Grand potential of free fermions on the stacked triangular lattice with two types of bond at T = 1

The infinite stacked triangular lattice has a site at each integer (r₁,r₂,r₃). Sites that differ by (1,0,0), (0,1,0) or (0,0,1) share a bond of type 1, and those that differ by (1,−1,0) share a bond of type 2. Spinless fermions hop with the one-particle matrix h, whose elements are −1 on type 1 and −2 on type 2, at zero chemical potential. With Boltzmann's constant 1, bound W = −T ln 2 − Ω, where Ω is the grand potential per site.

Bounds are rounded outwards (lower ones down, upper ones up), and the gaps between them come from the printed numbers.

Over h's eigenvalues ε, Ω = ⟨ε⟩/2 − T⟨ln 2cosh(ε/2T)⟩. So W is the mean of g(x) = ln cosh((1/2)√x) over the spectrum of x = h². As a sum of T ln(1 + x/ν²) over Matsubara frequencies ν, g has derivatives of alternating sign. The largest absolute row sum of h is 10, so x ≤ 100.

Summing the squares in a row of hᵏ gives the diagonal of h²ᵏ.
h²: 2×2² + 6×1² = 14; h⁴: 14² + 14×4² + 12×2² + 6×1² = 474; h⁶: 2×60² + 6×39² + 24² + 4×15² + 32×12² + 2×8² + 16×6² + 20×3² + 6×1² = 23300.

For k = 0, 1, …, the moments mₖ = ⟨xᵏ⟩ begin 1, 14, 474, 23300, 1420090, 98576604, 7411707996, 586425095256. The means of (100 − x)xᵏ begin 86, 926, 24100, 909910, 43432396, 2445952404.

A Gauss, Radau or Lobatto rule replaces the spectrum by a few weighted nodes with the same moments up to order K, fixing none, one or both ends of x's range as nodes. The others are the roots of a polynomial that is orthogonal under the weight which vanishes at those ends. The rule integrates a Hermite interpolant of g, whose remainder has one sign, so rules with a node at 0 give lower bounds and the others upper bounds.
K = 1: Lobatto gives (43/50) g(0) + (7/50) g(100), so W ≥ 0.602.
   Gauss gives g(14), so W ≤ 1.202.
K = 2: Radau gives (139/237) g(0) + (98/237) g(237/7), so W ≥ 0.917.
   Radau gives 0.9638 g(463/43) + (139/3837) g(100) ≈ 0.949 + 0.156, so W ≤ 1.105.
K = 3: Lobatto gives 0.5042 g(0) + 0.48098 g(26.026) + 0.01482 g(100) ≈ 0 + 0.896 + 0.064, so W ≥ 0.960.
   Gauss, from the roots of 139x² − 8332x + 50762, gives 0.8459 g(6.883) + 0.15413 g(53.060) ≈ 0.5825 + 0.4546, so W ≤ 1.038.
K = 4: Radau, from the roots of 25381x² − 2209265x + 32558165, gives 0.4195 g(0) + 0.51800 g(18.796) + 0.06248 g(68.25) ≈ 0 + 0.7706 + 0.2148, so W ≥ 0.985.
   Radau, from the roots of 303781x² − 13983915x + 65441665, gives 0.7677 g(5.287) + 0.2243 g(40.75) + 0.008012 g(100) ≈ 0.424 + 0.561 + 0.035, so W ≤ 1.020.

Gaps are relative to the last row's midpoint, W ≈ 1.00, and some odd K are skipped.
K | W ≥ | W ≤ | gap/W
5 | 0.993 | 1.009 | 1.6%
6 | 0.9982 | 1.0054 | 0.72%
7 | 1.0000 | 1.0035 | 0.35%
8 | 1.0009 | 1.0027 | 0.18%
10 | 1.00157 | 1.00198 | 0.041%
12 | 1.001725 | 1.001824 | 0.0099%
14 | 1.001759 | 1.001785 | 0.0026%
These rules and 14 exact moments took 0.1 s. The high-temperature series begins 7/4 − 79/32 + 1165/144 − 344879/9216 ≈ −30.05, with growing terms. Over a range of T, K = 8 gives:
T | W ≥ | W ≤
4 | 0.405121 | 0.405122
2 | 0.691587 | 0.691600
1 | 1.0009 | 1.0027
1/2 | 1.231 | 1.251
1/4 | 1.359 | 1.411

The derivatives of ½√x tanh(√x/2T) and of √x alternate too. At K = 14, the first gives the energy −1.41326 ≤ ⟨H − μN⟩ ≤ −1.41301 per site, hence for the entropy s = (⟨H − μN⟩ − Ω)/T, 0.28164 ≤ s ≤ 0.28193. The second gives −1.565 ≤ Ω ≤ −1.525 at T = 0.